The transverse-field Ising model on a ring of 15 with third-neighbour bonds, at Γ = 1.5

With Pauli matrices on 15 sites, H = C − Γ Σ Xᵢ and C = Σ J ZᵢZⱼ over 30 bonds:
J = −1 on the path 1–2–…–15, 1–4, 1–13, 1–15, 2–5, 2–14, 3–6, 3–15, 4–7, 5–8, 6–9, 7–10, 8–11, 9–12, 10–13, 11–14, 12–15
Bound the lowest energy E₀.

Bounds are rounded outwards (lower ones down, upper ones up), and the values g(b) are rounded down before they are summed. Errors come from the printed bounds.

C is least, −30, in 2 configurations, such as all up. So −30 − 15×1.5 = −52.5 ≤ E₀ ≤ −30. Give each site half of its bonds' energy, of size at most ½Σ|J|. Xᵢ anticommutes with that, so E₀ ≥ −15×√(1.5² + 2²) ≥ −37.500.

No off-diagonal element is positive, so E₀ ≥ min Hψ/ψ over configurations, for any ψ > 0 (Barta). Take ψ = r^(C/2) with r = 0.742. If flipping site i raises C by 2bᵢ, then Hψ/ψ = Σ g(bᵢ) with g(b) = −b/2 − 1.5×0.742ᵇ, which is at least −2.455 at b = 4, −1.826 at 2, −1.5 at 0, −1.725 at −2, −2.949 at −4. The worst configuration at each value of C:
C | configurations | down spins of the worst | Hψ/ψ
−30 | 2 | {} | 15g(4) ≥ −36.825
−22 | 30 | {1} | 10g(4) + 4g(2) + g(−4) ≥ −34.803
−18 | 60 | {1,2} | 7g(4) + 6g(2) + 2g(−2) ≥ −31.591
−14 | 480 | {1,3} | 8g(4) + 2g(2) + 3g(0) + 2g(−4) ≥ −33.69
−10 | 1536 | {1,3,6} | 5g(4) + 4g(2) + 3g(0) + 2g(−2) + g(−4) ≥ −30.478
−6 | 4750 | {1,3,5} | 6g(4) + 2g(2) + 2g(0) + 2g(−2) + 3g(−4) ≥ −33.679
−2 | 9450 | {1,2,3,5,7} | 3g(4) + 4g(2) + 2g(0) + 4g(−2) + 2g(−4) ≥ −30.467
2 | 9660 | {1,3,5,7} | 4g(4) + 2g(2) + 2g(0) + 2g(−2) + 5g(−4) ≥ −34.667
6 | 4730 | {1,3,5,7,10} | 2g(4) + 2g(2) + 3g(0) + 4g(−2) + 4g(−4) ≥ −31.758
10 | 1500 | {1,3,5,7,9} | 2g(4) + 2g(2) + 2g(0) + 2g(−2) + 7g(−4) ≥ −35.655
14 | 450 | {1,3,5,7,9,12} | g(4) + g(2) + 2g(0) + 5g(−2) + 6g(−4) ≥ −33.6
18 | 90 | {1,3,5,7,9,11} | 2g(2) + 2g(0) + 2g(−2) + 9g(−4) ≥ −36.643
22 | 30 | {1,3,5,7,9,11,13} | 2g(0) + 4g(−2) + 9g(−4) ≥ −36.441
So Barta's bound is E₀ ≥ −36.825.

The eigenvector certifies −34.27077 ≤ E₀ ≤ −34.27076. It has mean X ≈ 0.38, and weight ≈ 0.57 on the 2 minima of C. Optimized Barta and Rayleigh bounds, with sizes counted after symmetry, and errors from that upper end relative to the 4.27076 that it gains below −30:
  log ψ ∝ C (1 parameter): −36.797 (59%) and −33.593 (16%)
  a weight per bond (2 parameters): −36.686 (57%) and −33.606 (16%)
  + ZᵢZⱼ at distance 2 (5 parameters): −34.938 (16%) and −34.082 (4.4%)
  + all ZᵢZⱼ (7 parameters): −34.687 (9.7%) and −34.136 (3.2%)
  + any function of each bᵢ (9 parameters, 0.2 s): −34.363 (2.2%) and −34.238 (0.77%)
Minimizing ⟨H⟩ subject only to ⟨O†O⟩ ≥ 0 needs no enumeration. It gives −34.725 (11%; 22 moments) with O spanned by 1 and single Paulis, −34.725 (11%; 52 moments) with bond ZZ too and −34.310 (0.92%; 368 moments, 2 s) with all bond strings.

The two simple lower bounds at other fields, each retuned:
Γ | anticommutation ≥ | r | Barta ≥ | E₀ ≤
0.25 | −30.24 | 0.473 | −30.19 | −30.11
1 | −33.55 | 0.6734 | −33.09 | −31.88
3 | −54.09 | 0.8471 | −53.18 | −48.29
10 | −152.98 | 0.9506 | −152.49 | −150.76